Contact forces on a line: energy bounds for AAAABBB with masses 2 : 1

Particles on a continuous line, at zero total momentum, have H = Σpᵢ²/2mᵢ − Σgᵢⱼ δ(xᵢ − xⱼ), with ħ = 1, masses m_A = 2 and m_B = 1, and couplings g_AA = 0, g_AB = 4 and g_BB = −1. Like particles are bosons. Bound the bottom E of the spectrum of AAAABBB, and test its stability.

Bounds given as decimals are rounded outwards (lower ones down, upper ones up), and decimal values of ε down. Percentages come from the printed numbers.

Pairs. If the kinetic energy is shared out as Σaᵢⱼpᵢⱼ², with pᵢⱼ conjugate to xᵢ − xⱼ, each attractive pair contributes at least −g²/4a. With μ the reduced mass, the naive a = 1/(12μ) drops the pairs' overall motion, and Hall and Post's a = (mᵢ + mⱼ)/(2μΣm) does not. Their optimized version also mixes spectators' momenta into each pᵢⱼ (particles are numbered alphabetically). Percentages are gaps to the best upper bound, relative to its size.
The attractive pairs AB get a = 1/8 and E ≥ 12 × (−32) = −384 (284%), or a = 9/44 and E ≥ 12 × (−176/9) = −704/3 (135%). With p₁₅ = (p₁ − p₅)/2 + (3/274)(p₂ + p₃ + p₄) + (27/274)(p₆ + p₇), the shares can be a = 0.34821, rounded down, and E ≥ −137.85 (38%).

Orderings. Cut space into the orderings of the particles, and split each contact's g into shares y and y′ for the two orderings that meet there. In one ordering, give the particles numbers u that step up by y from left to right. Completing the squares |∂ᵢΨ + 2mᵢuᵢΨ|², with Σmu shifted to 0, absorbs those shares and leaves the energy ε = −2[Σmu² − (Σmu)²/Σm], so E ≥ min ε. One choice is y = g/2. Another is Barta's, 2mᵢuᵢ = −∂ᵢ ln ψ for ψ = exp(−Σκᵢⱼ|xᵢ − xⱼ|) with κ = μg, and then ε is ψ's local energy. Mirror images are counted together.
Here κ = 0 (AA), 8/3 (AB) and −1/2 (BB).
ordering | ε for y = g/2 | 2mu from ψ | its ε
AAAABBB | −119/11 | −8, −8, −8, −8, 35/3, 32/3, 29/3 | −707/3
AAABABB | −1325/11 | −8, −8, −8, 19/3, −8/3, 32/3, 29/3 | −1561/9
AAABBAB | −830/11 | −8, −8, −8, 19/3, 16/3, 8/3, 29/3 | −1177/9
AAABBBA | −335/11 | −8, −8, −8, 19/3, 16/3, 13/3, 8 | −323/3
AABAABB | −1213/11 | −8, −8, 1, −8/3, −8/3, 32/3, 29/3 | −419/3
AABABAB | −3072/11 | −8, −8, 1, −8/3, 16/3, 8/3, 29/3 | −97
AABABBA | −2060/11 | −8, −8, 1, −8/3, 16/3, 13/3, 8 | −665/9
AABBAAB | −823/11 | −8, −8, 1, 0, 8/3, 8/3, 29/3 | −745/9
AABBABA | −1895/11 | −8, −8, 1, 0, 8/3, 13/3, 8 | −179/3
AABBBAA | −37 | −8, −8, 1, 0, −1, 8, 8 | −65
ABAAABB | −845/11 | −8, −13/3, −8/3, −8/3, −8/3, 32/3, 29/3 | −403/3
ABAABAB | −2304/11 | −8, −13/3, −8/3, −8/3, 16/3, 8/3, 29/3 | −275/3
ABAABBA | −1468/11 | −8, −13/3, −8/3, −8/3, 16/3, 13/3, 8 | −617/9
ABABAAB | −2688/11 | −8, −13/3, −8/3, 0, 8/3, 8/3, 29/3 | −697/9
ABABABA | −384 | −8, −13/3, −8/3, 0, 8/3, 13/3, 8 | −163/3
ABBAAAB | −620/11 | −8, −13/3, −16/3, 8/3, 8/3, 8/3, 29/3 | −275/3
BAAAABB | −221/11 | −29/3, −8/3, −8/3, −8/3, −8/3, 32/3, 29/3 | −1417/9
BAAABAB | −1280/11 | −29/3, −8/3, −8/3, −8/3, 16/3, 8/3, 29/3 | −1033/9
BAABAAB | −128 | −29/3, −8/3, −8/3, 0, 8/3, 8/3, 29/3 | −905/9
Halving is limited by ABABABA, where u = (0, 2, 4, 6, 8, 10, 12) and E ≥ −2[588 − 66²/11] = −384 (284%). Barta's choice is limited by AAAABBB, and gives E ≥ −707/3 (136%).

Best shares. Maximizing min ε, with y + y′ ≥ g at each contact, is a convex problem, whose solution is rounded here. The last column compares its multipliers with the orderings' probabilities in the best one-term trial state, each rounded so that they add up to 1.
ordering | y | ε | probability
AAAABBB | 0, 0, 0, 5.33, −0.5, −0.5 | −102.80 | 0.040 / 0.023
AAABABB | 0, 0, 3.45, −1.33, 3.73, −0.5 | −102.60 | 0.050 / 0.032
AAABBAB | 0, 0, 3.91, −0.5, 0.27, 2.36 | −102.91 | 0.050 / 0.042
AAABBBA | 0, 0, 4.29, −0.5, −0.5, 1.64 | −102.46 | 0.035 / 0.037
AABAABB | 0, 1.75, 0.55, 0, 4.13, −0.5 | −102.68 | 0.058 / 0.044
AABABAB | 0, 2.06, 0.09, 2.09, −0.13, 2.63 | −102.58 | 0.059 / 0.056
AABABBA | 0, 2.36, −0.29, 2.61, −0.5, 1.37 | −102.95 | 0.041 / 0.050
AABBAAB | 0, 2.44, −0.5, 1.91, 0, 2.98 | −102.57 | 0.058 / 0.063
AABBABA | 0, 2.73, −0.5, 1.39, 0.98, 1.02 | −102.98 | 0.041 / 0.056
AABBBAA | 0, 3.02, −0.5, −0.5, 3.02, 0 | −102.61 | 0.017 / 0.022
ABAAABB | 0.18, 2.25, 0, 0, 4.4, −0.5 | −102.63 | 0.066 / 0.056
ABAABAB | 0.36, 1.94, 0, 2.5, −0.4, 2.82 | −102.55 | 0.069 / 0.073
ABAABBA | 0.59, 1.64, 0, 3.02, −0.5, 1.18 | −102.47 | 0.050 / 0.065
ABABAAB | 0.6, 1.56, 0.61, 1.5, 0, 3.19 | −103.03 | 0.068 / 0.081
ABABABA | 0.81, 1.27, 0.98, 0.98, 1.27, 0.81 | −102.85 | 0.025 / 0.036
ABBAAAB | 0.99, −0.5, 3.39, 0, 0, 3.41 | −102.62 | 0.065 / 0.073
BAAAABB | 3.82, 0, 0, 0, 4.66, −0.5 | −102.69 | 0.078 / 0.063
BAAABAB | 3.64, 0, 0, 2.87, −0.66, 3.01 | −102.71 | 0.086 / 0.082
BAABAAB | 3.4, 0, 1.13, 1.13, 0, 3.4 | −102.52 | 0.044 / 0.046
So E ≥ −103.03, and with six decimals in y, E ≥ −102.69 (2.7%, 0.1 s).

Upper bounds. The state exp(−Σ c × gap between neighbours) is continuous if each rate c depends only on the two groups that the gap separates, and an ordering then has weight Π1/c, as does its mirror image.
Barta's ψ has c = 8 (A|AAABBB), 29/3 (B|AAAABB), 16 (AA|AABBB), 37/3 (AB|AAABB), 61/3 (BB|AAAAB), 24 (AAA|ABBB), 15 (AAB|AABB), 53/3 (ABB|AAAB) and 32 (BBB|AAAA), and the weighted mean of its ε gives E ≤ −94.74. Rates (9.9, 8.8, 18, 14, 18, 23, 17, 19, 27) give −99.05, and a sum of six such terms gives −99.98 (11 s).

Result. The same method bounds the fragments, whose energies are the break-up thresholds. For the whole cluster, −102.69 ≤ E ≤ −99.98. The thresholds obey E(AAABBB) ≥ −67.49, E(AAAABB) ≥ −64.33, E(AAABB) + E(AB) ≥ −48.85 and E(AABB) + E(AAB) ≥ −37.26, and the rest are no lower than the last, so AAAABBB is stable by at least 32.